How low can the lattice energy of rigid-ion BaWO₄ be, over all crystal structures?

Ions are modelled as classical hard spheres with central point charges: Ba²⁺ of radius 1.4 Å, W⁶⁺ of radius 0.6 Å and O²⁻ of radius 1.4 Å. Two ions that don't overlap have the energy Z_i Z_j/r, with r in Å, so the unit is e²/(4πε₀ Å), about 14.4 eV. The radii only define a model, which needn't reproduce a real compound. Bound E₀, the infimum of the Ewald energy per formula unit over all periodic arrangements with the composition BaWO₄, at any density and with any cell.

Bounds are rounded outwards (lower ones down, upper ones up), and the separate crystals' energies up. Gaps come from the printed bounds, as does the final percentage saved, which is rounded up.

Onsager spreads each charge over its ion's surface. By Newton's theorem no pair energy changes, and the total with the self-energies Z²/(2R) is a nonnegative field energy. So E₀ ≥ −(4/1.4 + 36/0.6 + 16/1.4)/2 ≈ −(2.8571 + 60 + 11.4286)/2 ≥ −37.2. Shells of like sign may overlap, since that only lowers their repulsion. So the cations' shells can grow by δ if the anions' shrink by δ. The best δ solves 4/(1.4 + δ)² + 36/(0.6 + δ)² = 16/(1.4 − δ)², and δ = 0.61 gives E₀ ≥ −(4/2.01 + 36/1.21 + 16/0.79)/2 ≈ −(1.99 + 29.7521 + 20.2532)/2 ≥ −26.00.

The contact distances are Ba–Ba 2.8, Ba–W 2, Ba–O 2.8, W–W 1.2, W–O 2, O–O 2.8, and the radius ratios are 1.00 and 0.43. Each structure type (or its antitype) below has its free parameters tuned within a range and is shrunk until ions touch. Only the nearest shells are listed.
type | O around Ba | O around W | touching, to 0.5% | volume (Å³) | E, at most
TlAlF₄ (c/a = 1.72) | 8 at 3.17, 8 at 3.98 | 6 at 2.00, 16 at 4.47 | W–O | 110 | −20.20
zircon (c/a = 0.97) | 4 at 2.81, 4 at 3.41 | 4 at 2.00, 4 at 4.19 | Ba–O, W–O | 152 | −18.53
The first is P4/mmm with a = 4.000 and c/a = 1.72, Ba at (1/2, 1/2, 1/2), W at (0, 0, 0), O at (0, 1/2, 0) and (0, 0, 0.291). Separate crystals, BaO (CsCl type, −2.518) + WO₃ (ReO₃ type, −17.907), give −20.42, which is lower.
The TlAlF₄ type lies 5.8 above the better smearing bound. Overlapping shells account (from unrounded values) for under 0.1% (Ba–Ba), and field energy for the rest.

More generally, replace each pair energy by a smooth h_ij(r) that is no larger beyond contact. If the matrix of Fourier transforms ĥ_ij(k) is positive semidefinite, the sum of h over all pairs and self-pairs is a sum of squares over k, so E₀ ≥ −[h_BaBa(0) + h_WW(0) + 4h_OO(0)]/2. A semidefinite program takes h_ij as a Gaussian-smoothed pair energy plus a polynomial in r² times a Gaussian, and interval arithmetic verifies it. Its dual is the relaxed optimum, a set of neighbour shells (uncertified, and counted only above 0.02 neighbours) that no crystal need have. Gaps are relative to the best lattice energy found.
method | O touching Ba | O touching W | h_BaBa(0), h_WW(0), h_OO(0) | lower bound | gap | seconds (per Gaussian width)
ionic radii | – | – | 2.857, 60.000, 2.857 | −37.2 | 82% | –
shifted radii | – | – | 1.990, 29.752, 5.063 | −26.00 | 27% | –
degree 3 | 0 | 9.26 | 1.908, 21.795, 5.195 | −22.25 | 9.0% | 0.5
degree 7 | 2.63 | 8.25 | 1.649, 21.846, 4.953 | −21.66 | 6.1% | 0.9
degree 15 | 2.53 | 8.16 | 1.632, 21.843, 4.933 | −21.61 | 5.8% | 2.7
degree 23 | 2.53 | 8.16 | 1.632, 21.841, 4.933 | −21.61 | 5.8% | 4.9
So −21.61 ≤ E₀ ≤ −20.42.

nearest shells | relaxed optimum | TlAlF₄ type
Ba around Ba | 1.2 at 6.29, 0.2 at 7.55 | 4 at 4.00, 4 at 5.66
W around Ba | 2.85 at 4.46, 3.21 at 6.72 | 8 at 4.45, 16 at 7.20
O around Ba | 2.53 at 2.80, 6.1 at 4.68 | 8 at 3.17, 8 at 3.98
W around W | 10.3 at 3.68, 3.28 at 4.50 | 4 at 4.00, 4 at 5.66
O around W | 8.16 at 2.00, 26.3 at 3.87 | 6 at 2.00, 16 at 4.47
O around O | 12.2 at 2.80, 12 at 4.21 | 6 at 2.83, 0.5 at 2.88
Without the hard cores between like charges, the bound falls to −23.33, and the optimum has O–O pairs at 2.11.

So forming BaWO₄ from the separate crystals above can save at most 5.9% of their lattice energy.